First stop band for sound in a laminate of three layers

Longitudinal waves cross an infinite laminate of period 1, obeying −(p u′)′ = λ w u with λ = (2πν)². Its layers have thicknesses d = 0.3, 0.2 and 0.5, moduli p = 20, 4 and 2, and densities w = 5, 8 and 1. Bound the frequencies ν₁ and ν₂ at the edges of the first gap.

Bounds are rounded outwards (lower ones down, upper ones up). Percentages come from the printed numbers, and those after “at least” are rounded down.

The edges are the two lowest antiperiodic eigenvalues λⱼ = 1/xⱼ, and by Hadamard's theorem the period's transfer matrix has (2 + tr T)/4 = Π(1 − λxⱼ). A layer with r = d/p, m = wd and φ² = λrm multiplies (u, pu′) by [[cos φ, r sin φ/φ], [−λm sin φ/φ, cos φ]]. The running product T is a power series with exact rational coefficients, shown here cut short and rounded:

through layer | r | m | T₁₁ | T₁₂ | T₂₁ | T₂₂
1 | 0.015 | 1.5 | 1 − 0.01125λ + 2.1094×10⁻⁵λ² | 0.015 − 5.6250×10⁻⁵λ | −1.5λ + 0.005625λ² | 1 − 0.01125λ + 2.1094×10⁻⁵λ²
2 | 0.05 | 1.6 | 1 − 0.12625λ + 0.0020190λ² | 0.065 − 0.0018854λ | −3.1λ + 0.10496λ² | 1 − 0.07525λ + 0.0011478λ²
3 | 0.25 | 0.5 | 1 − 0.96375λ + 0.052946λ² | 0.315 − 0.029969λ | −3.6λ + 0.37225λ² | 1 − 0.17025λ + 0.0081217λ²

The full, unrounded product has
(2 + tr T)/4 ≈ 1 − 0.2835 λ + 0.015266953 λ² − 0.00032053340 λ³ + 3.5652776×10⁻⁶ λ⁴ − 2.4565924×10⁻⁸ λ⁵ + …

The xⱼ are the Green's operator's eigenvalues, all positive, and Newton's identities give its traces sₙ = Σ xⱼⁿ:
s₁ = Σr Σm/4 = 0.315×3.6/4 = 0.2835
s₂ ≈ 0.2835 s₁ − 0.015266953 × 2 ≈ 0.049838344
s₃ ≈ 0.2835 s₂ − 0.015266953 s₁ + 0.00032053340 × 3 ≈ 0.010762590
s₄ ≈ 0.2835 s₃ − 0.015266953 s₂ + 0.00032053340 s₁ − 3.5652776×10⁻⁶ × 4 ≈ 0.0023669247
s₅ ≈ 0.2835 s₄ − 0.015266953 s₃ + 0.00032053340 s₂ − 3.5652776×10⁻⁶ s₁ + 2.4565924×10⁻⁸ × 5 ≈ 0.00052179812

Since x₁ ≤ s₁, ν₁ ≥ 0.298 (Lyapunov, Krein). The ratio sₙ/sₙ₋₁ bounds x₁ from below, being a weighted mean of the xⱼ. Likewise the roots of (s₃ − xs₂)(s₅ − xs₄) = (s₄ − xs₃)² are Ritz values, and bound x₁ and x₂ from below. From these s₂ to s₅, x² − 0.2494123x + 0.006368550 ≈ 0, so x₁ ≥ 0.22053 and x₂ ≥ 0.0288. Each leaves less of s₅ for the other: x₁⁵ + x₂⁵ ≤ s₅, with x₂ ≤ x₁, gives x₁ ≤ 0.22055 and x₂ ≤ 0.0456. The exact traces confirm all four. Without rounding, in terms of ν = 1/(2π√x), and ending at other traces, against a true gap of about 0.5439 (uncertified, from the roots of 2 + tr T):

last trace | ν₁ | ν₂ | share of the gap proved
1 | ≥ 0.298 | ≥ 0.422 | none
2 | [0.336, 0.380] | ≥ 0.429 | 9.01%
3 | [0.3387, 0.3425] | ≥ 0.535 | 35.4%
4 | [0.33888, 0.33912] | [0.648, 1.219] | 56.8%
5 | [0.3388999, 0.3389080] | [0.769, 0.937] | 79.1%
6 | [0.3389009, 0.3389014] | [0.837, 0.896] | 91.6%
7 | [0.3389010, 0.3389011] | [0.867, 0.887] | 97.1%
8 | [0.3389010, 0.3389011] | [0.8778, 0.8839] | 99.1%
9 | [0.3389010, 0.3389011] | [0.8813, 0.8832] | 99.7%

Nine traces take 32 ms and forbid 0.3389011 < ν < 0.8813, a band 89% as wide as its central frequency. By their upper bounds, the two edges supply at least 77% and 11% of s₁, and 99% and 0.31% of s₃. The travel time is Σ√(rm) ≈ 0.1500 + 0.2828 + 0.3536, so Bragg's condition gives ν ≈ 0.636, inside the gap.